Raising a lower bound with T1 and T2 operators, a few at a time: H₅⁻ as a straight chain with spacing 0.95 Å

H₅⁻, as a straight chain with spacing 0.95 Å. We keep all 6 electrons, in 5 atom-centred combinations of RHF/6-31G orbitals. They are 1 = s(H1), 2 = s(H2), 3 = s(H3), 4 = s(H4), 5 = s(H5).

Let a_p and b_p remove an up and a down electron from orbital p, and E_pq = a_p†a_q + b_p†b_q. Then H = Σ h_pq E_pq + ½ Σ (pq|rs) (E_pq E_rs − δ_qr E_ps) is defined by these rounded integrals, with h_pq = h_qp and (pq|rs) = (qp|rs) = (rs|pq). Any others are set to zero. That can drop small repulsion integrals, apart from their mean field, which we add to h. With that and the rounding, this H is only a model of the active space. Energies are in millihartree.
h11 = −1404, h22 = −1710, h33 = −1761, h44 = −1710, h55 = −1404, h12 = −275, h13 = 51, h14 = −21, h15 = 19, h23 = −323, h24 = 75, h25 = −21, h34 = −323, h35 = 51, h45 = −275
(11|11) = 688, (11|22) = 436, (11|33) = 256, (11|44) = 176, (11|55) = 132, (22|22) = 872, (22|33) = 481, (22|44) = 271, (22|55) = 176, (33|33) = 836, (33|44) = 481, (33|55) = 256, (44|44) = 872, (44|55) = 436, (55|55) = 688
(12|12) = 10, (13|13) = 2, (23|23) = 12, (34|34) = 12, (35|35) = 2, (45|45) = 10
(11|12) = −10, (11|13) = 18, (11|14) = 4, (11|15) = −11, (11|23) = −15, (11|24) = 3, (11|25) = 3, (11|34) = −3, (11|45) = −2, (22|12) = −11, (22|13) = 4, (22|14) = 2, (22|15) = −6, (22|23) = −18, (22|24) = 7, (22|25) = 5, (22|34) = −15, (22|35) = 6, (22|45) = −4, (33|12) = −14, (33|13) = 17, (33|15) = −2, (33|23) = −14, (33|24) = −5, (33|34) = −14, (33|35) = 17, (33|45) = −14, (44|12) = −4, (44|13) = 6, (44|14) = 5, (44|15) = −6, (44|23) = −15, (44|24) = 7, (44|25) = 2, (44|34) = −18, (44|35) = 4, (44|45) = −11, (55|12) = −2, (55|14) = 3, (55|15) = −11, (55|23) = −3, (55|24) = 3, (55|25) = 4, (55|34) = −15, (55|35) = 18, (55|45) = −10
(12|13) = −2, (13|23) = −3, (23|24) = −2, (24|34) = −2, (34|35) = −3, (35|45) = −2

E₀ is the lowest energy of this finite-basis H for N↑ = 3 up and N↓ = 3 down electrons. Write u_p = a_p†a_p and d_p = b_p†b_p for the occupations. ⟨H⟩ is linear in the moments, the expectation values of normal-ordered products, which make up the reduced density matrices (RDMs). As H is real, we can take the state to be real, so that a product and its adjoint have the same moment. We also average every state over exchanging up and down, so that ⟨d1⟩ = ⟨u1⟩ and so on. Minimizing ⟨H⟩ over all values of the moments that meet a chosen set of necessary conditions is a semidefinite program, and gives a lower bound (the variational 2-RDM method, or bootstrap).

The N-representability conditions that we impose are:
- Sum rules: ⟨(N↑ − 3)X⟩ = ⟨(N↓ − 3)X⟩ = 0, where X is 1, a_p†a_q or b_p†b_q.
- The square O†O has ⟨O†O⟩ ≥ 0 for every real combination O of the operators in a chosen basis, so that their moment matrix ⟨A†B⟩ is positive semidefinite. It has a block for each way of changing N↑ and N↓, up to exchanging them: a†a (with b†b and 1), a†b, aa, ba, a†a†, a†b†, a and a†. Complete blocks give the P (pair), Q (hole pair) and G (particle–hole) conditions.

For a cubic operator O, the three-body terms cancel in the anticommutator {O†, O} = O†O + OO†, which we take as its square. So ⟨{O†, O}⟩ ≥ 0 is one more condition on the same moments (Erdahl). Cubic operators in the basis get blocks of their own, with entries ⟨{A†, B}⟩. The blocks are a†aa (with b†ba) and b†aa, which if complete give the T2 condition, and aaa and baa, which give T1. As in the T2′ condition, block a†aa can also take linear operators L′ and L″, through ⟨(O + L′)†(O + L′) + (O + L″)(O + L″)†⟩ ≥ 0.

This H is small enough to diagonalize, so we do that first. To make a trial state, we take the main kets of the exact lowest state, and optimize and round their amplitudes. This trial state, which we don't normalize, gives an upper bound. In its kets, pq creates the singlet pair a_p†b_q† + a_q†b_p†, and pp creates a_p†b_p†.
ψ = 500|11 33 55⟩ + 403|11 33 45⟩ + 403|12 33 55⟩ + 310|12 33 45⟩ + 309|11 23 55⟩ + 309|11 34 55⟩ + 265|11 23 45⟩ + 265|12 34 55⟩ − 227|11 35 44⟩ − 227|13 22 55⟩ + 205|11 33 44⟩ + 205|22 33 55⟩ − 196|11 25 44⟩ − 196|14 22 55⟩ + 194|11 24 55⟩ + 192|15 22 44⟩ + 180|11 23 44⟩ + 180|22 34 55⟩ − 169|12 35 44⟩ − 169|13 22 45⟩ + 154|11 22 45⟩ + 154|12 44 55⟩ + 141|12 33 44⟩ + 141|22 33 45⟩ + 124|11 22 55⟩ + 124|11 44 55⟩ − 113|13 22 44⟩ − 113|22 35 44⟩ + 109|11 22 44⟩ + 109|22 44 55⟩ − 103|11 25 33⟩ − 103|14 33 55⟩ − 84|11 25 34⟩ − 84|14 23 55⟩ + 77|15 22 34⟩ + 77|15 23 44⟩ + 70|15 22 33⟩ + 70|15 33 44⟩ + 64|22 33 44⟩ − 51|11 24 33⟩ − 51|24 33 55⟩ + 49|11 22 35⟩ + 49|13 44 55⟩ + 33|11 22 34⟩ + 33|23 44 55⟩ + 31|14 22 33⟩ + 31|25 33 44⟩ + 28|14 25 33⟩ + 6|11 22 33⟩ + 6|33 44 55⟩
Its energy is U ≈ −6262.527, and its correlation energy, counted from the determinant of its most occupied natural orbitals, is 35. The orbitals hold 1.42, 0.95, 1.27, 0.95 and 1.42 electrons, each rounded separately. By the gap we mean U minus the lower bound, and by a gain or loss a rise or fall of the lower bound. We also use E₀ to judge our progress and decide when to stop.

We start with every linear and quadratic operator in the basis. The bound is then −6264.963.

At each step we look for single operators or small groups that would rule out the current minimizer, and shortlist them, mainly by cheap estimates that use ψ. We try each candidate by solving again, and keep the one that raises the bound most per operator. Those that we show or work through are picked afterwards: the winner, and a sample that favours large gains and violations. Choices are made before rounding, and ties or very near ties are broken arbitrarily. Gains, losses and computed bounds follow from the rounded gaps, so a very small gain or loss shows as zero. Moments, matrix entries, weights and other diagnostics are each rounded from unrounded values, so they can disagree in the last digits, or show as zero when small. Numbers are computed in floating point unless they are called proved. Proved bounds are rounded outwards, and the windows between them come from the printed numbers, as do percentages. By the minimizer we mean the optimal moments, taken near their analytic centre if they aren't unique.

The dual solution is a certificate: it writes ⟨H⟩ as the bound plus nonnegative terms, such as weighted squares. A term's slack is its value in ψ, so the slacks add up to the gap and show where the bound, or ψ, falls short. In a tight certificate, an operator's square can therefore have a large weight only if the operator nearly annihilates ψ. A certificate's split into squares isn't unique, so squares that we quote in different places can come from different splits.

Step 1. The gap is 2.436.
Slack in each block or other part of the certificate, leaving out any that rounds to zero: a†a 0.85, a†b 0.67, ba 0.27, a†a† 0.07, a†b† 0.58.
Terms with most slack, taking at most one from each block: the square of a2†b3 − a4†b3 + 0.85 a1†b4 − 0.85 a5†b2 + … with weight 60 has 0.35; the square of u4 + d4 − 0.55 u2 − 1.35 + … with weight 105 has 0.29; the square of a3†b3† + 0.2 a2†b3† + 0.2 a3†b2† + 0.2 a3†b4† + … with weight 264 has 0.26.
We find no single operator or small group that rules out the minimizer.
A larger group can help where its members can't. So when progress is slow, we may also add many of a block's operators at once, and repeatedly drop those that the certificate needs least. Of the groups along the way that are small enough for one step (never over 14) and keep over 15% of the gain that the pruning starts with, we take the one that gains most per operator. Blocks that are hardly violated or lack fewer than four operators are left out. A dash means that the operators added gain too little to be worth pruning, or that pruning left no such group. In block a†aa the pruning starts from only 64 of the missing operators.
block | lowest eigenvalue if complete | missing operators | gain from all | group left by pruning | its gain | per operator
a†aa | −0.0044 | 185 | 2.430 | – | – | –
b†aa | −0.0019 | 50 | 2.255 | – | – | –
baa | −0.0026 | 50 | 2.091 | b1a2a1, b2a2a1, b3a2a1, b3a3a1, b3a3a2, b4a3a2, b2a4a2, b4a4a2, b2a4a3, b3a4a3, b3a5a3, b3a5a4, b4a5a4, b5a5a4 | 0.413 | 0.030
We keep b1a2a1, b2a2a1, b3a2a1, b3a3a1, b3a3a2, b4a3a2, b2a4a2, b4a4a2, b2a4a3, b3a4a3, b3a5a3, b3a5a4, b4a5a4 and b5a5a4.

Step 2. The gap is 2.023. We try 31 candidates, and show 4.
Gains from some candidates: b5a2a1 → 0.014; b2a3a1 → 0.069; b2a4a1, b2a3a2, b4a5a2 and b4a4a3 → 0.283; b4a5a1 and b4a5a3 → 0.127.
We again add many operators at once and prune them. In block a†aa the pruning starts from only 64 of the missing operators.
block | lowest eigenvalue if complete | missing operators | gain from all | group left by pruning | its gain | per operator
a†aa | −0.0032 | 185 | 2.017 | – | – | –
b†aa | −0.0016 | 50 | 1.842 | – | – | –
baa | −0.0020 | 36 | 1.678 | b1a3a1, b2a3a1, b2a4a1, b3a4a1, b4a4a1, b2a3a2, b2a5a2, b3a5a2, b4a5a2, b4a4a3, b4a5a3, b5a5a3 | 0.971 | 0.081
We keep b1a3a1, b2a3a1, b2a4a1, b3a4a1, b4a4a1, b2a3a2, b2a5a2, b3a5a2, b4a5a2, b4a4a3, b4a5a3 and b5a5a3.

If a square averages to −v at the minimizer, forcing it up to zero should raise the bound by about kv²/2, where k is its stiffness. A new operator often gains more than that, since it allows other squares too. One extra solve gives the stiffness of every square: 1/k = gᵀ(∇²Φ)⁻¹g, where g is the gradient of that average with respect to the independent moments, and Φ = −μ Σ log det is the interior-point solver's barrier, summed over the blocks and scalar inequalities, at the central path's point with μ = gap/200.

Step 3. The gap is 1.052. We try 29 candidates, and show 8.
add | lowest eigenvector of the enlarged matrix | eigenvalue −v | eigenvector's square in ψ | k | kv²/2 | gain
b1a4a1, b5a4a1, b1a4a2 | 0.4 b3a4a3 − 0.4 b2a4a3 − 0.3 b4a4a3 + 0.3 b2a3a2 + … | −0.00038 | 0.00036 | 690000 | 0.050 | 0.078
b2a5a1 | 0.4 b4a4a3 − 0.3 b2a3a1 − 0.3 b4a3a2 + 0.2 b2a5a1 + … | −0.00026 | 0.00025 | 1400000 | 0.047 | 0.063
b4a5a1 | 0.4 b2a3a2 − 0.3 b4a5a3 − 0.3 b2a4a3 + 0.2 b4a5a1 + … | −0.00026 | 0.00025 | 1400000 | 0.047 | 0.063
b1a3a2 | 0.5 b1a3a1 − 0.4 b1a3a2 − 0.3 b1a2a1 + 0.3 b4a4a3 + … | −0.00010 | 0.00028 | 1500000 | 0.008 | 0.019
b1a4a2 | 0.4 b4a4a3 + 0.3 b1a3a1 − 0.3 b2a2a1 − 0.2 b1a4a2 + … | −0.00013 | 0.00028 | 1800000 | 0.015 | 0.028
b5a4a2 | 0.4 b2a3a2 + 0.3 b5a5a3 − 0.3 b4a5a4 − 0.2 b5a4a2 + … | −0.00013 | 0.00028 | 1800000 | 0.015 | 0.028
b1a4a3 | 0.5 b4a4a3 − 0.4 b4a5a4 + 0.4 b5a5a4 − 0.1 b1a4a3 + … | −0.000054 | 0.00020 | 3500000 | 0.005 | 0.011
b5a4a3 | 0.5 b5a5a3 − 0.4 b5a4a3 − 0.3 b5a5a4 + 0.3 b2a3a2 + … | −0.00010 | 0.00028 | 1500000 | 0.008 | 0.019
We keep b2a5a1, which takes three electrons from s(H1), s(H2) and s(H5).

Step 4. The gap is 0.989. We try 28 candidates, and show 9.
add | eigenvector | −v | in ψ | k | kv²/2 | gain
b5a2a1, b5a4a2, b5a5a2 | 0.5 b2a3a2 − 0.3 b3a3a2 + 0.3 b4a3a2 − 0.3 b5a4a2 + … | −0.00040 | 0.00026 | 900000 | 0.072 | 0.088
b4a3a1 | 0.5 b3a2a1 − 0.4 b3a3a2 − 0.3 b2a2a1 − 0.2 b4a3a1 + … | −0.000058 | 0.00016 | 2600000 | 0.004 | 0.012
b1a4a1 | 0.4 b3a5a3 − 0.3 b4a4a3 + 0.3 b2a3a2 − 0.1 b1a4a1 + … | −0.000055 | 0.00023 | 4500000 | 0.007 | 0.015
b3a5a1 | 0.4 b3a5a4 − 0.3 b2a3a1 + 0.3 b3a2a1 − 0.05 b3a5a1 + … | −0.000011 | 0.00012 | 14000000 | 0.001 | 0.003
b4a5a1 | 0.4 b2a3a2 − 0.4 b3a3a2 − 0.3 b2a4a3 + 0.2 b4a5a1 + … | −0.00020 | 0.00030 | 1300000 | 0.026 | 0.039
b5a3a2 | 0.5 b2a3a2 − 0.4 b2a2a1 + 0.3 b1a2a1 − 0.1 b5a3a2 + … | −0.000056 | 0.00025 | 3200000 | 0.005 | 0.010
b5a4a2 | 0.4 b5a5a3 + 0.4 b2a3a2 − 0.3 b4a4a3 − 0.2 b5a4a2 + … | −0.00016 | 0.00032 | 1800000 | 0.023 | 0.038
b5a5a2 | 0.5 b2a3a2 − 0.3 b4a5a2 − 0.3 b3a3a1 + 0.2 b5a5a2 + … | −0.00011 | 0.00024 | 2200000 | 0.013 | 0.022
b2a5a3 | 0.5 b5a5a3 + 0.4 b3a5a4 − 0.3 b3a3a2 − 0.2 b2a5a3 + … | −0.000073 | 0.00023 | 2000000 | 0.005 | 0.013
We keep b4a5a1, which takes three electrons from s(H1), s(H4) and s(H5).

Step 5. The gap is 0.950. We try 26 candidates, and show 8.
Slack by part: a†a 0.24, a†b 0.10, ba 0.03, a†a† 0.04, a†b† 0.16, baa 0.38.
Terms with most slack: the square of b2a2a1 − b4a5a4 − 0.63 b3a3a1 + 0.63 b3a5a3 + … with weight 170 has 0.16; the square of a1†b2 − a5†b4 + 0.59 a2†b3 − 0.59 a4†b3 + … with weight 40 has 0.07.
add | eigenvector | −v | in ψ | k | kv²/2 | gain
b1a4a1, b5a5a2 | 0.3 b4a3a2 − 0.3 b2a4a3 − 0.3 b3a3a1 + 0.3 b3a5a3 + … | −0.00015 | 0.00013 | 2900000 | 0.033 | 0.045
b1a3a2, b1a4a2, b5a5a2, b1a5a4, b2a5a4 | 0.4 b2a5a4 + 0.3 b3a4a3 + 0.3 b5a5a4 − 0.3 b2a4a3 + … | −0.00044 | 0.00016 | 1100000 | 0.11 | 0.170
b5a3a2 | 0.4 b2a3a2 − 0.3 b3a3a2 − 0.3 b2a4a3 − 0.1 b5a3a2 + … | −0.000034 | 0.00029 | 4300000 | 0.002 | 0.005
b1a4a2 | 0.4 b1a3a1 + 0.4 b2a4a3 + 0.3 b4a4a3 − 0.2 b1a4a2 + … | −0.00011 | 0.00036 | 2400000 | 0.015 | 0.025
b1a4a2, b5a5a2, b1a5a4, b2a5a4 | 0.4 b2a5a4 + 0.3 b3a4a3 + 0.3 b5a5a4 − 0.3 b2a4a3 + … | −0.00040 | 0.00018 | 1000000 | 0.080 | 0.135
b5a4a2 | 0.4 b5a5a3 + 0.4 b4a3a2 + 0.3 b2a3a2 − 0.2 b5a4a2 + … | −0.00011 | 0.00036 | 2400000 | 0.015 | 0.025
b1a4a3 | 0.4 b4a4a3 − 0.3 b3a4a3 − 0.3 b4a3a2 − 0.1 b1a4a3 + … | −0.000034 | 0.00029 | 4300000 | 0.002 | 0.005
b2a5a4 | 0.4 b5a5a3 + 0.4 b3a5a4 − 0.3 b5a5a4 − 0.3 b2a5a4 + … | −0.000071 | 0.00022 | 1600000 | 0.004 | 0.012
We keep b1a3a2, b1a4a2, b5a5a2, b1a5a4 and b2a5a4. The new certificate has b1a4a2 in the square of b1a3a1 + 0.99 b2a4a3 − 0.94 b2a2a1 − 0.74 b1a4a2 + …, with weight 54.

Step 6. The gap is 0.780. We try 22 candidates.
As a check, we then solve for each operator not yet in block baa, with these gains: b4a2a1 → 0.018; b5a2a1 → 0.032; b4a3a1 → 0.036; b5a3a1 → 0.031; b1a4a1 → 0.038; b5a4a1 → 0.029; b1a5a1 → 0.041; b3a5a1 → 0.016; b5a5a1 → 0.015; b5a3a2 → 0.020; b3a4a2 → 0.010; b5a4a2 → 0.016; b1a5a2 → 0.015; b1a4a3 → 0.010; b5a4a3 → 0.019; b1a5a3 → 0.008; b2a5a3 → 0.013.
The best of these is also the best of our candidates. We keep b1a5a1, which takes three electrons from s(H1) and s(H5).

Step 7. The gap is 0.739. We try 21 candidates, and show 10.
add | eigenvector | −v | in ψ | k | kv²/2 | gain
b4a2a1 | 0.4 b2a3a2 + 0.4 b4a2a1 + 0.3 b2a2a1 + 0.3 b4a4a3 + … | −0.00015 | 0.00017 | 860000 | 0.010 | 0.013
b5a2a1 | 0.4 b2a3a2 + 0.4 b2a2a1 − 0.3 b4a5a3 + 0.1 b5a2a1 + … | −0.00010 | 0.00015 | 3100000 | 0.016 | 0.027
b5a3a1 | 0.4 b2a2a1 + 0.4 b2a3a2 − 0.3 b2a4a3 + 0.1 b5a3a1 + … | −0.00010 | 0.00014 | 4100000 | 0.021 | 0.029
b5a4a1 | 0.3 b3a4a3 + 0.3 b2a5a4 − 0.3 b2a4a3 + 0.1 b5a4a1 + … | −0.00011 | 0.00013 | 3800000 | 0.023 | 0.029
b5a4a1, b3a4a2, b1a5a2 | 0.4 b3a3a2 + 0.3 b2a2a1 − 0.3 b3a4a2 − 0.3 b3a5a4 + … | −0.00032 | 0.00021 | 650000 | 0.033 | 0.061
b5a5a1 | 0.4 b2a5a1 − 0.4 b4a5a1 + 0.3 b3a2a1 + 0.3 b5a5a1 + … | −0.00026 | 0.00012 | 810000 | 0.027 | 0.033
b5a3a2 | 0.6 b2a2a1 − 0.3 b1a2a1 + 0.2 b5a5a3 + 0.1 b5a3a2 + … | −0.000047 | 0.00014 | 4400000 | 0.005 | 0.012
b3a4a2, b1a5a2 | 0.4 b3a3a2 − 0.4 b3a4a2 − 0.3 b1a3a2 + 0.3 b2a4a3 + … | −0.00021 | 0.00026 | 810000 | 0.018 | 0.023
b5a4a2 | 0.4 b4a5a4 + 0.3 b3a3a2 − 0.3 b2a3a1 + 0.3 b5a4a2 + … | −0.00016 | 0.00022 | 1500000 | 0.019 | 0.026
b1a4a3 | 0.4 b3a5a4 − 0.3 b3a5a3 − 0.3 b1a4a3 + 0.3 b4a5a2 + … | −0.00012 | 0.00018 | 1600000 | 0.012 | 0.018
We keep b5a5a1, which takes three electrons from s(H1) and s(H5).

Step 8. The gap is 0.706. We try 17 candidates, and show 6.
Slack by part: a†a 0.16, a†b 0.05, ba 0.02, a†a† 0.03, a†b† 0.11, baa 0.34.
add | eigenvector | −v | in ψ | k | kv²/2 | gain
b4a2a1 | 0.4 b2a2a1 + 0.4 b2a3a2 + 0.3 b4a2a1 − 0.3 b3a2a1 + … | −0.00013 | 0.00017 | 1000000 | 0.008 | 0.014
b4a3a1 | 0.5 b3a2a1 + 0.4 b1a3a1 − 0.3 b2a2a1 − 0.2 b4a3a1 + … | −0.00014 | 0.00012 | 2500000 | 0.025 | 0.040
b5a4a1 | 0.3 b2a2a1 + 0.3 b3a4a3 − 0.3 b2a4a3 + 0.1 b5a4a1 + … | −0.00013 | 0.00012 | 4100000 | 0.035 | 0.036
b1a4a3 | 0.4 b3a5a4 − 0.4 b1a4a3 − 0.3 b3a5a3 + 0.3 b4a5a2 + … | −0.00015 | 0.00017 | 1600000 | 0.018 | 0.028
b1a5a3 | 0.4 b3a3a1 + 0.3 b1a3a1 − 0.3 b2a2a1 + 0.2 b1a5a3 + … | −0.000042 | 0.000091 | 3200000 | 0.003 | 0.007
b2a5a3 | 0.4 b3a5a4 + 0.3 b5a5a3 − 0.3 b3a4a3 − 0.2 b2a5a3 + … | −0.000084 | 0.00015 | 3200000 | 0.011 | 0.018
We keep b4a3a1, which takes three electrons from s(H1), s(H3) and s(H4).

Step 9. The gap is 0.666. We try 15 candidates, and show 7.
Terms with most slack: the square of b2a2a1 − 0.68 b4a5a4 + 0.55 b3a5a3 − 0.52 b3a3a1 + … with weight 252 has 0.13; the square of a1†b1† − 0.65 a4†b4† − 0.59 a3†b3† − 0.57 a2†b5† + … with weight 78 has 0.06; the square of u3 + d3 + 0.66 u4 − 2.2 + … with weight 121 has 0.044.
add | eigenvector | −v | in ψ | k | kv²/2 | gain
b4a2a1 | 0.4 b4a4a3 + 0.3 b4a2a1 + 0.2 b2a3a2 + 0.2 b3a5a3 + … | −0.000073 | 0.00012 | 1900000 | 0.005 | 0.008
b5a3a1 | 0.4 b2a2a1 + 0.4 b2a3a2 − 0.3 b4a5a3 + 0.08 b5a3a1 + … | −0.000058 | 0.00010 | 5200000 | 0.009 | 0.015
b3a4a2, b1a5a2 | 0.4 b3a5a4 + 0.3 b1a3a2 + 0.3 b3a4a2 − 0.3 b3a3a2 + … | −0.00026 | 0.00013 | 970000 | 0.033 | 0.047
b5a4a2 | 0.5 b4a5a4 − 0.3 b2a3a1 + 0.3 b3a4a3 + 0.2 b5a4a2 + … | −0.00014 | 0.00017 | 2000000 | 0.020 | 0.026
b5a4a3 | 0.5 b5a4a3 + 0.3 b1a3a2 − 0.3 b2a4a2 + 0.3 b3a4a3 + … | −0.00015 | 0.00016 | 1800000 | 0.020 | 0.028
b1a5a3 | 0.4 b3a2a1 − 0.4 b3a3a1 + 0.3 b5a5a3 − 0.1 b1a5a3 + … | −0.000040 | 0.00010 | 3700000 | 0.003 | 0.008
b2a5a3 | 0.4 b3a5a4 + 0.3 b5a5a3 − 0.3 b4a5a2 − 0.2 b2a5a3 + … | −0.00015 | 0.00014 | 2300000 | 0.026 | 0.036
We keep b2a5a3, which takes three electrons from s(H2), s(H3) and s(H5).

At step 4 we also tried adding many operators at once and pruning them, but got no better small group. With 37 operators added, the bound is −6263.157 and the gap is 0.630. We stop here to keep the program small.

To judge what completing one block would gain, we can add up kv²/2 over the negative eigenvectors that it would have at the last minimizer:
block | lowest eigenvalue | Σ kv²/2 | gain
a†aa | −0.0010 | 3.3 | 0.624
b†aa | −0.00060 | 0.77 | 0.519
aaa | 0 | 0 | 0.000
baa | −0.00037 | 0.21 | 0.285
Completing every cubic block would leave a gap of 0.006.

To see which of the first 8 choices still matter, we take each out of the final basis in turn:
operators | gain when added | loss if removed now
b1a2a1, b2a2a1, b3a2a1, b3a3a1, b3a3a2, b4a3a2, b2a4a2, b4a4a2, b2a4a3, b3a4a3, b3a5a3, b3a5a4, b4a5a4, b5a5a4 | 0.413 | 1.784
b1a3a1, b2a3a1, b2a4a1, b3a4a1, b4a4a1, b2a3a2, b2a5a2, b3a5a2, b4a5a2, b4a4a3, b4a5a3, b5a5a3 | 0.971 | 1.025
b2a5a1 | 0.063 | 0.075
b4a5a1 | 0.039 | 0.073
b1a3a2, b1a4a2, b5a5a2, b1a5a4, b2a5a4 | 0.170 | 0.126
b1a5a1 | 0.041 | 0.080
b5a5a1 | 0.033 | 0.062
b4a3a1 | 0.040 | 0.058

The sum-of-squares certificate for the conditions that we chose, rounded to rational numbers and verified in exact arithmetic, proves E₀ ≥ −6263.158. These are some of its main squares:
weight | operator | slack
322 | b2a2a1 − 0.51 b3a3a1 + 0.46 b3a3a2 − 0.39 b4a5a4 + … | 0.09
237 | b4a5a4 − 0.54 b5a5a4 − 0.38 b3a5a3 + 0.27 b3a4a3 + … | 0.05
153 | b2a3a2 − 0.62 b2a4a3 − 0.49 b1a3a1 + 0.48 b3a5a3 + … | 0.05
147 | b3a2a1 + 0.52 b1a3a1 − 0.49 b3a4a3 − 0.46 b2a3a1 + … | 0.04
141 | b3a5a4 − 0.45 b2a5a1 − 0.39 b4a5a3 + 0.38 b3a5a2 + … | 0.04
51 | b4a4a3 − 0.65 b4a3a2 + 0.61 b5a5a4 + 0.54 b4a5a2 + … | 0.03
To see why b4a5a4 and b5a5a4 go together, note that b4a5a4|12 35 44⟩ = −b5a5a4|12 34 55⟩. These kets have amplitudes −169 and 265 in ψ, so they cancel in b4a5a4 − 0.64 b5a5a4. Its square averages to 0.040 in ψ, against 0.087 for b4a5a4 alone.

With the trial state, we have proved −6263.158 ≤ E₀ ≤ −6262.527, a window of 0.631, or 1.8% of ψ's correlation energy. Our earlier diagonalization gave E₀ ≈ −6262.532, so the lower bound is off by 0.626 and the upper by 0.005.